Charge transfer with three strictly correlated electrons on 7 sites of a triangular lattice

A finite lattice model has three electrons, at most one per site. Along two unit vectors at 60°, the sites are A (1,0), B (0,1), C (1,2), D (5,0), E (6,0), F (5,1), G (5,2):

   A       D E
  B         F
     C       G

The gate-screened pair energy 120(1/r − 1/√(r² + 16)) is rounded to w = 91, 42, 33, 12, 11, 9, 7, 6, 5, 5, 4 at squared distances r² = 1, 3, 4, 12, 13, 16, 19, 21, 25, 28, 31. For 0 ≤ x ≤ 0.75 the mean occupations are ρ = A 0.75 − x, B 0.4, C x, D 0.8 − x, E 0.6, F 0.45, G x. A plan is a mixture of configurations (lists of occupied sites) with these means, and V(x) is the least mean repulsion of any plan.

The pair energies are
   B  C  D  E  F  G
A 91 33  9  5  6  5
B    42  6  4  5  4
C       12  7 11  9
D          91 91 33
E             91 42
F                91

Lower bounds. For a potential u on the sites, let c be the least of repulsion minus summed u over the 35 configurations. Averaging over a plan gives V(x) ≥ c + Σ u_i ρ_i(x), a line of slope u_C + u_G − u_A − u_D. Each u below is optimal at the stated x, and a configuration that attains c is in brackets.
1. At x = 0, u = (61, 57, 2, 62, 58, 59, 0) has c = 100 − 176 = −76 (ABE) and Σuρ = 179.5 − 121x, so V ≥ 103.5 − 121x.
2. At x = 0.75, u = (0, 8, 17, 53, 59, 110, 59) has c = 50 − 127 = −77 (ACF) and Σuρ = 130.5 + 23x, so V ≥ 53.5 + 23x.
3. Lines 1 and 2 cross at x ≈ 0.35, where u = (4, 0, 11, 69, 65, 68, 9) has c = 45 − 80 = −35 (ACE) and Σuρ = 127.8 − 53x, so V ≥ 92.8 − 53x.
4. Lines 1 and 3 cross at x ≈ 0.16, where u = (4, 0, 9, 69, 65, 66, 7) has c = 45 − 78 = −33 (ACE) and Σuρ = 126.9 − 57x, so V ≥ 93.9 − 57x.
5. Lines 2 and 3 cross at x ≈ 0.52, where u = (2, 0, 9, 55, 61, 66, 15) has c = 45 − 72 = −27 (ACE) and Σuρ = 111.8 − 33x, so V ≥ 84.8 − 33x.
6. Lines 2 and 5 cross at x ≈ 0.56, where u = (2, 0, 9, 55, 61, 112, 61) has c = 50 − 123 = −73 (ACF) and Σuρ = 132.5 + 13x, so V ≥ 59.5 + 13x.

Upper bounds. At both ends, and wherever the highest line changes, a plan attains it:
x = 0: 0.4 ADE + 0.25 BDF + 0.15 ABE + 0.15 ADF + 0.05 AEF costs 0.4·105 + 0.25·102 + 0.15·100 + 0.15·106 + 0.05·102 = 103.5.
Lines 1 and 4, x = 9.6/64 = 0.15: 0.25 ADE + 0.25 BDF + 0.2 AEF + 0.15 ACE + 0.15 BDG costs 0.25·105 + 0.25·102 + 0.2·102 + 0.15·45 + 0.15·43 = 85.35.
Lines 4 and 3, x = 1.1/4 = 0.275: 0.325 AEF + 0.275 BDG + 0.15 ACE + 0.125 BDF + 0.125 CDE costs 0.325·102 + 0.275·43 + 0.15·45 + 0.125·102 + 0.125·110 = 78.225.
Lines 3 and 5, x = 8/20 = 0.4: 0.4 BDG + 0.25 CEF + 0.2 AEF + 0.15 ACE costs 0.4·43 + 0.25·109 + 0.2·102 + 0.15·45 = 71.6.
Lines 5 and 6, x = 25.3/46 = 0.55: 0.3 CEG + 0.25 BDG + 0.15 ACF + 0.15 BEF + 0.1 CEF + 0.05 AEF costs 0.3·58 + 0.25·43 + 0.15·50 + 0.15·100 + 0.1·109 + 0.05·102 = 66.65.
Lines 6 and 2, x = 6/10 = 0.6: 0.35 CEG + 0.2 BDG + 0.15 ACF + 0.15 BEF + 0.1 CEF + 0.05 BFG costs 0.35·58 + 0.2·43 + 0.15·50 + 0.15·100 + 0.1·109 + 0.05·100 = 67.3.
x = 0.75: 0.5 CEG + 0.2 BFG + 0.15 BCF + 0.1 CEF + 0.05 BDG costs 0.5·58 + 0.2·100 + 0.15·58 + 0.1·109 + 0.05·43 = 70.75.
Mixing neighbouring plans attains it in between, so V is exact throughout. Its greatest sag below its end-to-end chord is 14.43, and relative to that the largest gap was 89% with 2 lines, 16% with 3 or 4 and 2.8% with 5.

At a kink two potentials are optimal, so their difference stops a combination of counts n from fluctuating:
x | slope | in every optimal plan
0.15 | −121 → −57 | n(AB) = 1
0.275 | −57 → −53 | n(CFG) = 1
0.4 | −53 → −33 | 4n(G) + n(B) − n(E) − 6n(D) = −1, and also n(DE) = 1
0.55 | −33 → 13 | n(FG) = 1
0.6 | 13 → 23 | n(BC) = 1
For any bias b between −121 and −57, V(x) − bx is least at x = 0.15.